Chiral Rabi model with a Kerr term and a cross-Kerr term: lowest level of a sector

A doublet (σz = ±1, σ₊ = σ₋† = |↑⟩⟨↓|) couples to untruncated oscillators a and b. In units of a's quantum,
H = a†a + b†b + 0.1σz + 0.1a†²a² + 0.25a†a b†b + (aσ₊ + a†σ₋) + (b†σ₊ + bσ₋).
Enclose the lowest energy E among the states that H connects to |0,1,↓⟩ (no quanta in a, one in b).

Bounds are rounded outwards (lower ones down, upper ones up). Gaps, misses and percentage errors come from the printed numbers.

aσ₊ annihilates |0,1,↓⟩, and b†σ₊ and a†σ₋ alternately generate |0,1,↓⟩, |0,2,↑⟩, |1,2,↓⟩, |1,3,↑⟩, |2,3,↓⟩, …. In this chain d(n) = ⟨n|H|n⟩ and β(n) = ⟨n−1|H|n⟩², counting sites from 0.
|j,j+1,↓⟩: d(2j) = j + (j+1) − 0.1 + 0.1j(j−1) + 0.25j(j+1) = 0.35j² + 2.15j + 0.9, β(2j) = j.
|j,j+2,↑⟩: d(2j+1) = j + (j+2) + 0.1 + 0.1j(j−1) + 0.25j(j+2) = 0.35j² + 2.4j + 2.1, β(2j+1) = j+2.
Thus d = 0.9, 2.1, 3.4, 4.85, 6.6, 8.3, 10.5, 12.45, … and β = 0, 2, 1, 3, 2, 4, 3, 5, ….

For any weight q > 0, a link can lower the energy by at most qψ(n)² + (β/q)ψ(n−1)², by a completed square. So H ≥ diag R, with R(n) = d(n) − q(n) − β(n+1)/q(n+1) and q(0) = 0. The weights q(2j) = 2.5j and q(2j+1) = j+2 give
R(2j) = 0.35j² + 2.15j + 0.9 − 2.5j − 1 = 0.35j² − 0.35j − 0.1,
R(2j+1) = 0.35j² + 2.4j + 2.1 − (j+2) − 0.4 = 0.35j² + 1.4j − 0.3.
So R = −0.1, −0.3, −0.1, 1.45, 0.6, … and E ≥ R(1) = −0.3.

Now keep sites 0 to 4 exact. For the tail, q(2j) = 2.5j and q(2j+1) = 1.25(j+2) give
R(2j) = 0.35j² + 2.15j + 0.9 − 2.5j − 0.8 = 0.35j² − 0.35j + 0.1,
R(2j+1) = 0.35j² + 2.4j + 2.1 − 1.25(j+2) − 0.4 = 0.35j² + 1.15j − 0.8.
Beyond site 4, R(n) ≥ R(6) = 2.2 ≥ x = −0.151, so there the pivots of H − x, eliminated inwards by p(n) = d(n) − x − β(n+1)/p(n+1), are at least q(n). From q(5) = 5, rounding down:
p(4): 6.751 − 4/5 → 5.951
p(3): 5.001 − 2/5.951 → 4.664
p(2): 3.551 − 3/4.664 → 2.907
p(1): 2.251 − 1/2.907 → 1.907
p(0): 1.051 − 2/1.907 → 0.002
All are positive, so E ≥ −0.151. The state ψ = (50, −37, 13, −5, 1) has Σψ² = 4064 and Σdψ² = 2250 + 2874.9 + 574.6 + 121.25 + 6.6 = 5827.35, and the links subtract 2(1850√2 + 481√1 + 65√3 + 5√2) ≥ 6433.8, so ⟨H⟩ ≤ (5827.35 − 6433.8)/4064 ≤ −0.149.

The coupling lowers the level by S = d(0) − E ≈ 1.05. Each row is a separate certificate, whose pivots keep more digits than the worked ones.
last site kept | lower (pivots) | upper (chain cut there) | gap/S | time
1 | −0.17 | −0.03 | 0.13 | 3 ms
2 | −0.157 | −0.128 | 0.028 | 4 ms
3 | −0.1500 | −0.1478 | 0.0021 | 4 ms
4 | −0.14959 | −0.14937 | 2.1e-4 | 3 ms
6 | −0.14949776 | −0.14949737 | 3.7e-7 | 3 ms
7 | −0.1494975613 | −0.1494975549 | 6.1e-9 | 3 ms

The bound −0.3 misses by 14% of S, of which 93.7% is ⟨R⟩ − R(1) and 6.3% the dropped squares. Uncertified, ⟨a†a⟩ ≈ 0.0461, ⟨b†b⟩ ≈ 1.39 and ⟨σz⟩ ≈ −0.311.

Second-order perturbation theory about site 0 gives 0.9 − 2/1.2 ≈ −0.767, which is too low by 59% of S. Fourth order adds (2/1.2²)(2/1.2 − 1/2.5) ≈ 1.759, and the sum, 0.992, is too high by 109% of S.

With the couplings scaled by λ, new round weights, and the miss and S taken from each row's upper bound:
λ | bound from the least R | E | its miss/S
0.25 | 0.80000 | [0.80185, 0.80186] | 1.9%
0.5 | 0.5000 | [0.5553, 0.5554] | 16%
1.5 | −1.200 | [−0.999, −0.998] | 11%
2 | −2.300 | [−1.951, −1.950] | 12%
3 | −4.725 | [−4.140, −4.139] | 12%